Ground-state phase diagram of the Ising model on the chain

The infinite chain has a site at every integer x, and R is the distance between two sites. Each site has a spin σ = ±1, and H = Σ J σᵢσⱼ, counting each pair once, with couplings labelled by symmetry class.

class | R² | example | pairs per site
1 | 1 | 0 to 1 | 1
4 | 16 | −3 to 1 | 1
6 | 36 | −4 to 2 | 1

Bound the ground-state energy per site, E₀, for all real J₁, J₄ and J₆.

With spatial averages C = ⟨σᵢσⱼ⟩, the energy per site is E = J₁C₁ + J₄C₄ + J₆C₆. An inequality that holds in every state of a small cluster can be averaged over all the cluster's symmetry images. That makes it a linear constraint on these moments in any configuration, periodic or not. Below, a, b, c, … are the values on a cluster's sites, in order, and brackets give the classes of their pairs.

On the straight row a at 2, b at 1, c at 0, d at −4 [ab, bc in class 1; cd in 4; da in 6], one of a = b, b = c, c = d, d ≠ a must fail. Their failure rates obey 2(1 − C₁)/2 + (1 − C₄)/2 + (1 + C₆)/2 ≥ 1, or L₁ = 2 − 2C₁ − C₄ + C₆ ≥ 0.
On the straight row a at 0, b at 1, c at 2, d at −4 [ab, bc in 1; da in 4; cd in 6], one of a = b, b = c, c = d, d ≠ a must fail. Their failure rates obey 2(1 − C₁)/2 + (1 − C₆)/2 + (1 + C₄)/2 ≥ 1, or L₂ = 2 − 2C₁ + C₄ − C₆ ≥ 0.
On the straight row a at 0, b at −4, c at 2, d at 1 [cd, da in 1; ab in 4; bc in 6], one of a = b, b ≠ c, c ≠ d, d ≠ a must fail. Their failure rates obey (1 − C₄)/2 + (1 + C₆)/2 + 2(1 + C₁)/2 ≥ 1, or L₃ = 2 + 2C₁ − C₄ + C₆ ≥ 0.
On the straight row a at 2, b at −4, c at 0, d at 1 [cd, da in 1; bc in 4; ab in 6], one of a = b, b ≠ c, c ≠ d, d ≠ a must fail. Their failure rates obey (1 − C₆)/2 + (1 + C₄)/2 + 2(1 + C₁)/2 ≥ 1, or L₄ = 2 + 2C₁ + C₄ − C₆ ≥ 0.
On the straight row a at 3, b at 2, c at 1, d at 0, e at −1 [ab, bc, cd, de in 1; ea in 4], one of a = b, b = c, c = d, d = e, e ≠ a must fail. Their failure rates obey 4(1 − C₁)/2 + (1 + C₄)/2 ≥ 1, or L₅ = 3 − 4C₁ + C₄ ≥ 0.
On the straight row a at 6, b at 0, c at −6, d at −2, e at 2 [cd, de, ea in 4; ab, bc in 6], one of a = b, b = c, c ≠ d, d ≠ e, e ≠ a must fail. Their failure rates obey 2(1 − C₆)/2 + 3(1 + C₄)/2 ≥ 1, or L₆ = 3 + 3C₄ − 2C₆ ≥ 0.
On the straight row a at 0, b at −4, c at 2, d at −2, e at 4 [ab, cd, ea in 4; bc, de in 6], one of a ≠ b, b ≠ c, c ≠ d, d ≠ e, e ≠ a must fail. Their failure rates obey 3(1 + C₄)/2 + 2(1 + C₆)/2 ≥ 1, or L₇ = 3 + 3C₄ + 2C₆ ≥ 0.
On the straight row a at 1, b at 0, c at −1, d at 3, e at 2 [ab, bc, de, ea in 1; cd in 4], one of a ≠ b, b ≠ c, c ≠ d, d ≠ e, e ≠ a must fail. Their failure rates obey 4(1 + C₁)/2 + (1 + C₄)/2 ≥ 1, or L₈ = 3 + 4C₁ + C₄ ≥ 0.

These, with the obvious 1 − C₄ ≥ 0, 1 + C₆ ≥ 0 and 1 − C₆ ≥ 0, enclose a polytope with 9 vertices. As E is linear, its least value at a vertex bounds E₀ from below.

vertex | k with Lₖ = 0 | C₁ | C₄ | C₆ | E
I | 1, 2, 5 | 1 | 1 | 1 | J₁ + J₄ + J₆
II | 3, 4, 8 | −1 | 1 | 1 | J₄ + J₆ − J₁
III | 4, 6 | −1/3 | −1/3 | 1 | (3J₆ − J₁ − J₄)/3
IV | 1, 3 | 0 | 1 | −1 | J₄ − J₆
V | 2, 6 | 1/3 | −1/3 | 1 | (J₁ − J₄ + 3J₆)/3
VI | 2, 5, 6, 7 | 1/2 | −1 | 0 | (J₁ − 2J₄)/2
VII | 4, 6, 7, 8 | −1/2 | −1 | 0 | (−J₁ − 2J₄)/2
VIII | 1, 5, 7 | 2/3 | −1/3 | −1 | (2J₁ − J₄ − 3J₆)/3
IX | 3, 7, 8 | −2/3 | −1/3 | −1 | (−2J₁ − J₄ − 3J₆)/3

Periodic structures realize these:
I: σ = +1 everywhere.
II: σ = −1 only where x ≡ 0 mod 2 (2-site cell).
III: σ = +1 only where x ≡ 0 mod 3 (3-site cell).
IV: σ = −1 only where x ≡ 0, 1 mod 4 (4-site cell).
V: σ = −1 only where x ≡ 0, 1 mod 6 (6-site cell).
VI: σ = −1 only where x ≡ 0, 1, 2, 3 mod 8 (8-site cell).
VII: σ = −1 only where x ≡ 0, 1, 3, 6 mod 8 (8-site cell).
VIII: σ = −1 only where x ≡ 0, 1, 2, 3, 4, 5 mod 12 (12-site cell).
IX: σ = −1 only where x ≡ 0, 1, 3, 5, 8, 10 mod 12 (12-site cell).

As all 9 are realized, the bound is always exact. A realized vertex is a ground state wherever no adjacent vertex (in brackets) is lower, for example:
III: 2J₄ ≥ J₁ (II), J₁ ≥ 0 (V), J₁ + 4J₄ + 6J₆ ≤ 0 (VII).
IV: J₁ + 2J₆ ≥ 0 (I), 2J₆ ≥ J₁ (II), J₁ ≥ 2J₄ (VIII), J₁ + 2J₄ ≤ 0 (IX).
V: J₁ + 2J₄ ≥ 0 (I), J₁ ≤ 0 (III), J₁ ≥ 4J₄ + 6J₆ (VI).
VI: J₁ + 4J₄ + 2J₆ ≥ 0 (I), 4J₄ + 6J₆ ≥ J₁ (V), J₁ ≤ 0 (VII), J₁ + 4J₄ ≥ 6J₆ (VIII).
VII: 4J₄ + 2J₆ ≥ J₁ (II), J₁ + 4J₄ + 6J₆ ≥ 0 (III), J₁ ≥ 0 (VI), 4J₄ ≥ J₁ + 6J₆ (IX).
VIII: J₁ + 4J₄ + 6J₆ ≥ 0 (I), 2J₄ ≥ J₁ (IV), 6J₆ ≥ J₁ + 4J₄ (VI), J₁ ≤ 0 (IX).
IX: 4J₄ + 6J₆ ≥ J₁ (II), J₁ + 2J₄ ≥ 0 (IV), J₁ + 6J₆ ≥ 4J₄ (VII), J₁ ≥ 0 (VIII).

The last table starts from the box in which each moment has its own range, and admits the Lₖ by cluster size. It counts the region's vertices and those that a structure realizes. The searches whose results were kept took 0.5 s.

inequalities | vertices | realized | relative volume
none | 8 | 2 | 1.89
up to 4 sites | 6 | 3 | 1.26
up to 5 sites | 9 | 9 | 1.00